Charge transfer with five strictly correlated electrons on 10 sites of a triangular lattice

A finite lattice model has five electrons, at most one per site. Along two unit vectors at 60°, the sites are A (2,0), B (1,1), C (2,1), D (3,1), E (1,2), F (2,2), G (0,3), H (1,3), J (2,3), K (1,4):

   A
  B C D
   E F
  G H J
     K

The gate-screened pair energy 120(1/r − 1/√(r² + 4)) is rounded to w = 66, 24, 18, 9, 7, 4 at squared distances r² = 1, 3, 4, 7, 9, 13. For 0 ≤ x ≤ 0.7 the mean occupations are ρ = A 0.4, B 0.3 + x, C 1 − x, D 0.6, E 0.5, F 1 − x, G 0.3, H 0.4, J 0.4, K 0.1 + x. A plan is a mixture of configurations (lists of occupied sites) with these means, and V(x) is the least mean repulsion of any plan.

The pair energies are
   B  C  D  E  F  G  H  J  K
A 66 66 24 24 18  9  9  7  4
B    66 18 66 24 24 18  9  7
C       66 66 66 18 24 18  9
D          24 66  9 18 24  9
E             66 66 66 24 18
F                24 66 66 24
G                   66 18 24
H                      66 66
J                         66

Lower bounds. For a potential u on the sites, let c be the least of repulsion minus summed u over the 252 configurations. Averaging over a plan gives V(x) ≥ c + Σ u_i ρ_i(x), a line of slope u_B + u_K − u_C − u_F. Each u below is optimal at the stated x, and a configuration that attains c is in brackets.
1. At x = 0, u = (49, 72, 196, 106, 168, 202, 57, 114, 64, 0) has c = 471 − 729 = −258 (ACEFH) and Σuρ = 675.1 − 326x, so V ≥ 417.1 − 326x.
2. At x = 0.7, u = (22, 70, 84, 0, 96, 57, 3, 72, 27, 4) has c = 260 − 192 = 68 (ABDEK) and Σuρ = 259.7 − 67x, so V ≥ 327.7 − 67x.
3. Lines 1 and 2 cross at x ≈ 0.35, where u = (49, 94, 148, 64, 152, 142, 32, 104, 47, 0) has c = 333 − 463 = −130 (ABDEH) and Σuρ = 522.2 − 196x, so V ≥ 392.2 − 196x.
4. Lines 1 and 3 cross at x ≈ 0.19, where u = (51, 74, 180, 96, 152, 174, 41, 104, 60, 0) has c = 387 − 583 = −196 (ACDEH) and Σuρ = 608.1 − 280x, so V ≥ 412.1 − 280x.
5. Lines 2 and 3 cross at x = 0.5, where u = (25, 72, 93, 30, 99, 87, 0, 72, 30, 4) has c = 286 − 256 = 30 (ABDEJ) and Σuρ = 320.3 − 104x, so V ≥ 350.3 − 104x.
6. Lines 1 and 4 cross at x ≈ 0.11, where u = (43, 66, 180, 96, 152, 182, 41, 104, 60, 0) has c = 421 − 617 = −196 (ACEFJ) and Σuρ = 610.5 − 296x, so V ≥ 414.5 − 296x.
7. Lines 3 and 4 cross at x ≈ 0.24, where u = (38, 83, 158, 74, 152, 152, 32, 104, 47, 0) has c = 387 − 526 = −139 (ACDEH) and Σuρ = 540.5 − 227x, so V ≥ 401.5 − 227x.
8. Lines 3 and 5 cross at x ≈ 0.46, where u = (28, 73, 117, 33, 121, 90, 1, 73, 26, 0) has c = 333 − 328 = 5 (ABDEH) and Σuρ = 360.3 − 134x, so V ≥ 365.3 − 134x.
9. Lines 2 and 5 cross at x ≈ 0.61, where u = (23, 70, 89, 5, 97, 62, 0, 72, 28, 4) has c = 260 − 199 = 61 (ABDEK) and Σuρ = 273.1 − 77x, so V ≥ 334.1 − 77x.
10. Lines 1 and 6 cross at x ≈ 0.09, where u = (53, 76, 196, 106, 168, 198, 57, 110, 60, 0) has c = 471 − 725 = −254 (ACEFH) and Σuρ = 670.7 − 318x, so V ≥ 416.7 − 318x.
11. Lines 3 and 8 cross at x ≈ 0.43, where u = (49, 94, 138, 54, 142, 132, 22, 94, 47, 0) has c = 333 − 433 = −100 (ABDEH) and Σuρ = 484.2 − 176x, so V ≥ 384.2 − 176x.
12. Lines 2 and 9 cross at x = 0.64, where u = (22, 70, 87, 3, 96, 60, 0, 72, 27, 4) has c = 260 − 195 = 65 (ABDEK) and Σuρ = 266.6 − 73x, so V ≥ 331.6 − 73x.

Upper bounds. At both ends, and wherever the highest line changes, a plan attains it:
x = 0: 0.3 BCDFH + 0.2 ACEFJ + 0.2 ACFGJ + 0.1 CDEFG + 0.1 CDEFH + 0.1 CDEFK costs 0.3·432 + 0.2·421 + 0.2·310 + 0.1·471 + 0.1·528 + 0.1·414 = 417.1.
Lines 1 and 10, x = 0.4/8 = 0.05: 0.3 BCDFH + 0.15 ACEFJ + 0.15 ACFGJ + 0.15 CDEFK + 0.05 ACEFH + 0.05 ADEFH + 0.05 BCFGJ + 0.05 CDEFG + 0.05 CDEGJ costs 0.3·432 + 0.15·421 + 0.15·310 + 0.15·414 + 0.05·471 + 0.05·381 + 0.05·333 + 0.05·471 + 0.05·333 = 400.8.
Lines 10 and 6, x = 2.2/22 = 0.1: 0.3 BCDFH + 0.1 ACEFJ + 0.1 ACEFK + 0.1 ACFGJ + 0.1 ADEFH + 0.1 BCFGJ + 0.1 CDEFK + 0.1 CDEGJ costs 0.3·432 + 0.1·421 + 0.1·361 + 0.1·310 + 0.1·381 + 0.1·333 + 0.1·414 + 0.1·333 = 384.9.
Lines 6 and 4, x = 2.4/16 = 0.15: 0.3 BCDFH + 0.15 ACEFK + 0.15 BCFGJ + 0.1 ADEFK + 0.1 CDEGJ + 0.05 ACEFJ + 0.05 ACFGJ + 0.05 ADEFH + 0.05 CDEHJ costs 0.3·432 + 0.15·361 + 0.15·333 + 0.1·277 + 0.1·333 + 0.05·421 + 0.05·310 + 0.05·381 + 0.05·396 = 370.1.
Lines 4 and 7, x = 10.6/53 = 0.2: 0.3 BCFGJ + 0.2 ADEFK + 0.2 BCDFH + 0.1 ACDEH + 0.1 ACEFK + 0.1 CDEHJ costs 0.3·333 + 0.2·277 + 0.2·432 + 0.1·387 + 0.1·361 + 0.1·396 = 356.1.
Lines 7 and 3, x = 9.3/31 = 0.3: 0.2 BCDHJ + 0.2 BCFGJ + 0.1 ACDEH + 0.1 ACEFK + 0.1 ADEFH + 0.1 ADEFK + 0.1 BCFGK + 0.1 BDEFK costs 0.2·327 + 0.2·333 + 0.1·387 + 0.1·361 + 0.1·381 + 0.1·277 + 0.1·286 + 0.1·322 = 333.4.
Lines 3 and 11, x = 8/20 = 0.4: 0.2 ADEFK + 0.2 BCDHJ + 0.2 BCFGK + 0.1 ABDEH + 0.1 ACEHJ + 0.1 BCFGJ + 0.1 BDEFK costs 0.2·277 + 0.2·327 + 0.2·286 + 0.1·333 + 0.1·370 + 0.1·333 + 0.1·322 = 313.8.
Lines 11 and 8, x = 18.9/42 = 0.45: 0.3 BCFGK + 0.2 BCDHJ + 0.1 ADEFK + 0.1 ADEHJ + 0.1 BDEFK + 0.05 ABDEH + 0.05 ABDEJ + 0.05 ABEFK + 0.05 ACEHJ costs 0.3·286 + 0.2·327 + 0.1·277 + 0.1·286 + 0.1·322 + 0.05·333 + 0.05·286 + 0.05·317 + 0.05·370 = 305.
Lines 8 and 5, x = 15/30 = 0.5: 0.3 BCFGK + 0.2 ADEHJ + 0.1 ABDEJ + 0.1 ABEFK + 0.1 BCDHJ + 0.1 BCDHK + 0.1 BDEFK costs 0.3·286 + 0.2·286 + 0.1·286 + 0.1·317 + 0.1·327 + 0.1·301 + 0.1·322 = 298.3.
Lines 5 and 9, x = 16.2/27 = 0.6: 0.3 BCFGK + 0.1 ABDEK + 0.1 ABDHJ + 0.1 ABEFK + 0.1 ADEHJ + 0.1 BCDHK + 0.1 BDEHJ + 0.1 BDEJK costs 0.3·286 + 0.1·260 + 0.1·259 + 0.1·317 + 0.1·286 + 0.1·301 + 0.1·333 + 0.1·265 = 287.9.
Lines 9 and 12, x = 2.5/4 = 0.625: 0.3 BCFGK + 0.15 ABDHJ + 0.125 BDEHJ + 0.1 ABDEK + 0.1 BDEJK + 0.075 ABEFK + 0.075 ADEHK + 0.05 BCDHK + 0.025 BCEJK costs 0.3·286 + 0.15·259 + 0.125·333 + 0.1·260 + 0.1·265 + 0.075·317 + 0.075·262 + 0.05·301 + 0.025·349 = 285.975.
Lines 12 and 2, x = 3.9/6 = 0.65: 0.3 BCFGK + 0.2 ABDHJ + 0.1 ABDEK + 0.1 BDEHK + 0.1 BDEJK + 0.05 ABEFK + 0.05 ADEHK + 0.05 BCEJK + 0.05 BDEHJ costs 0.3·286 + 0.2·259 + 0.1·260 + 0.1·310 + 0.1·265 + 0.05·317 + 0.05·262 + 0.05·349 + 0.05·333 = 284.15.
x = 0.7: 0.2 ABDHJ + 0.2 BCFGK + 0.2 BDEHK + 0.1 ABDEK + 0.1 ABFGK + 0.1 BCEJK + 0.1 BDEJK costs 0.2·259 + 0.2·286 + 0.2·310 + 0.1·260 + 0.1·224 + 0.1·349 + 0.1·265 = 280.8.
Mixing neighbouring plans attains it in between, so V is exact throughout. Its greatest sag below its end-to-end chord is 25.41, and relative to that the largest gap was 79% with 2 lines, 16% with 3 or 4, 7.7% with 5 or 6, 5.3% with 7, 2.7% with 8 to 10 and 0.24% with 11.

At a kink two potentials are optimal, so their difference stops a combination of counts n from fluctuating:
x | slope | in every optimal plan
0.05 | −326 → −318 | n(AB) − n(FHJ) = −1
0.1 | −318 → −296 | 8n(JK) + 5n(H) + 3n(ABD) = 11, and also n(HJK) = 1
0.15 | −296 → −280 | n(AB) − n(F) = 0
0.2 | −280 → −227 | 31n(B) + 22n(EHK) + 13n(G) + 9n(AJ) = 53, and also n(BE) = 1
0.3 | −227 → −196 | 11n(AB) − 10n(CDF) = −9
0.4 | −196 → −176 | n(ABJK) = 2
0.45 | −176 → −134 | n(K) − n(F) = 0
0.5 | −134 → −104 | 7n(JK) + 2n(BGH) − 19n(E) − 21n(C) = −10, and also n(CE) = 1
0.6 | −104 → −77 | 2n(GHK) − 2n(C) − 23n(DF) = −21, and also n(DF) = 1
0.625 | −77 → −73 | 2n(CDF) + n(AEJ) = 4
0.65 | −73 → −67 | n(G) − n(CDF) = −1
For any bias b between −280 and −227, V(x) − bx is least at x = 0.2.